Building a superpotential for the Debye-screened Cornell potential for charmonium, one function at a time

In the continuum in three dimensions, H = −0.625∇² + V(r), in GeV and GeV⁻¹, for two quarks of mass 1.6, with V(r) = −0.5e^(−0.2r)/r + (1 − e^(−0.2r)). Bound the lowest level E with ℓ = 2 by factorizing H. Errors are relative to the binding energy below V(∞) = 1.

Bounds are rounded outwards (lower ones down, upper ones up). Errors come from the printed numbers, unless stated otherwise.

For ℓ = 2 and any φ(r), let A = d/dr − 3/r + φ. On reduced radial functions H = 0.625A†A + L, where L = V + 0.625(φ′ + 6φ/r − φ²), so E ≥ inf L (Barta), as A†A ≥ 0. If the solution of Au = 0 has a finite norm and energy, it gives the upper bound ⟨L⟩. Maximizing inf L is a convex problem. Of 27 candidate terms, each step adds the one that does best and can be rounded and proved in interval arithmetic, with near ties going to the shorter formula. A few of the others, picked by rank, are compared with it, using unrounded and uncertified optima. The tables give each step's bounds, L at a few radii, and the time to round and prove the lower bound. Errors are measured from the middle of the node count's interval.

1. Alone, a constant leaves an error of 16%. Using 1/(20 + r) instead would make it 1.4 times as large, and using e^(−0.05r) instead would make it 1.6 times as large. With φ = 0.54, L = 2.025/r + 0.81775 − 0.5e^(−0.2r)/r − e^(−0.2r) ≥ 0.816, tightest at r ≈ 4.5 and ∞. Here u = r³ exp(−0.54r).
2. Adding r e^(−0.1r) removes 97% of the error. That gain would be 98% as large with r/(100 + r²), 10% with e^(−0.5r) and under 1% with 1/r. With φ = 0.2 + 0.1177r e^(−0.1r), L = 0.75/r + 0.975 + 0.5149375e^(−0.1r) − 0.03678125r e^(−0.1r) − 0.5e^(−0.2r)/r − e^(−0.2r) − 0.00865830625r²e^(−0.2r) ≥ 0.84116, tightest at r ≈ 3.6 and 6.9. Here u = r³ exp(−0.2r + 11.77e^(−0.1r) + 1.177r e^(−0.1r)).
3. Adding r/√(25 + r²) removes 62% of the error. That gain would be 82% as large with 1/(2 + r), 26% with e^(−0.2r) and under 1% with 1/r. With φ = 0.194 + 0.048r e^(−0.1r) + 0.308r/√(25 + r²), φ′ = 0.0048(10 − r)e^(−0.1r) + 7.7/(25 + r²)^(3/2) and L ≥ 0.84168, tightest at r ≈ 2.9 and 6.6.
4. Adding 1/(2 + r) removes 61% of the error. That gain would be 95% as large with r e^(−0.01r²). With φ = 0.328 + 0.053r e^(−0.1r) + 0.1749r/√(25 + r²) − 0.3882/(2 + r), φ′ = 0.0053(10 − r)e^(−0.1r) + 4.3725/(25 + r²)^(3/2) + 0.3882/(2 + r)² and L ≥ 0.84187, tightest at r ≈ 2.9 and 6.0.
5. Adding 1/√r removes 81% of the error. That gain would be 96% as large with r e^(−0.01r²). With φ = 0.4 + 0.054r e^(−0.1r) + 0.102r/√(25 + r²) − 0.8157/(2 + r) + 0.084283/√r, φ′ = 0.0054(10 − r)e^(−0.1r) + 2.55/(25 + r²)^(3/2) + 0.8157/(2 + r)² − 0.0421415/r^(3/2) and L ≥ 0.84197, tightest at r ≈ 2.2, 4.8 and 8.0.

A validated node count gives 0.841993793 < E < 0.841993794.
step | lower | error | upper | error | L(2) | L(3.9) | L(5.7) | L(8) | L(10) | time
1 | 0.816 | 16% | 0.8454 | 2.2% | 0.992 | 0.820 | 0.825 | 0.856 | 0.878 | 8 ms
2 | 0.84116 | 0.53% | 0.842028 | 0.022% | 0.85025 | 0.84128 | 0.84138 | 0.84152 | 0.84484 | 20 ms
3 | 0.84168 | 0.20% | 0.8419953 | 0.00095% | 0.84457 | 0.84197 | 0.84177 | 0.84188 | 0.84274 | 50 ms
4 | 0.84187 | 0.078% | 0.84199439 | 0.00038% | 0.84247 | 0.84192 | 0.84188 | 0.84202 | 0.84251 | 80 ms
5 | 0.84197 | 0.015% | 0.84199390 | 0.000067% | 0.841977 | 0.841979 | 0.841974 | 0.841971 | 0.842060 | 0.2 s

Refitting without one term multiplies the final unrounded error by 25 (a constant), 83 (r e^(−0.1r)), 4.1 (r/√(25 + r²)), 13 (1/(2 + r)) and 5.1 (1/√r). At step 2 the dual optimum (uncertified), the lowest-energy distribution that these terms can't rule out, puts probabilities 0.33 and 0.67 at r ≈ 3.49 and 7.04. Its ⟨r⟩ ≈ 5.87 and ⟨V⟩ ≈ 0.637 compare with the true 5.94 and 0.636.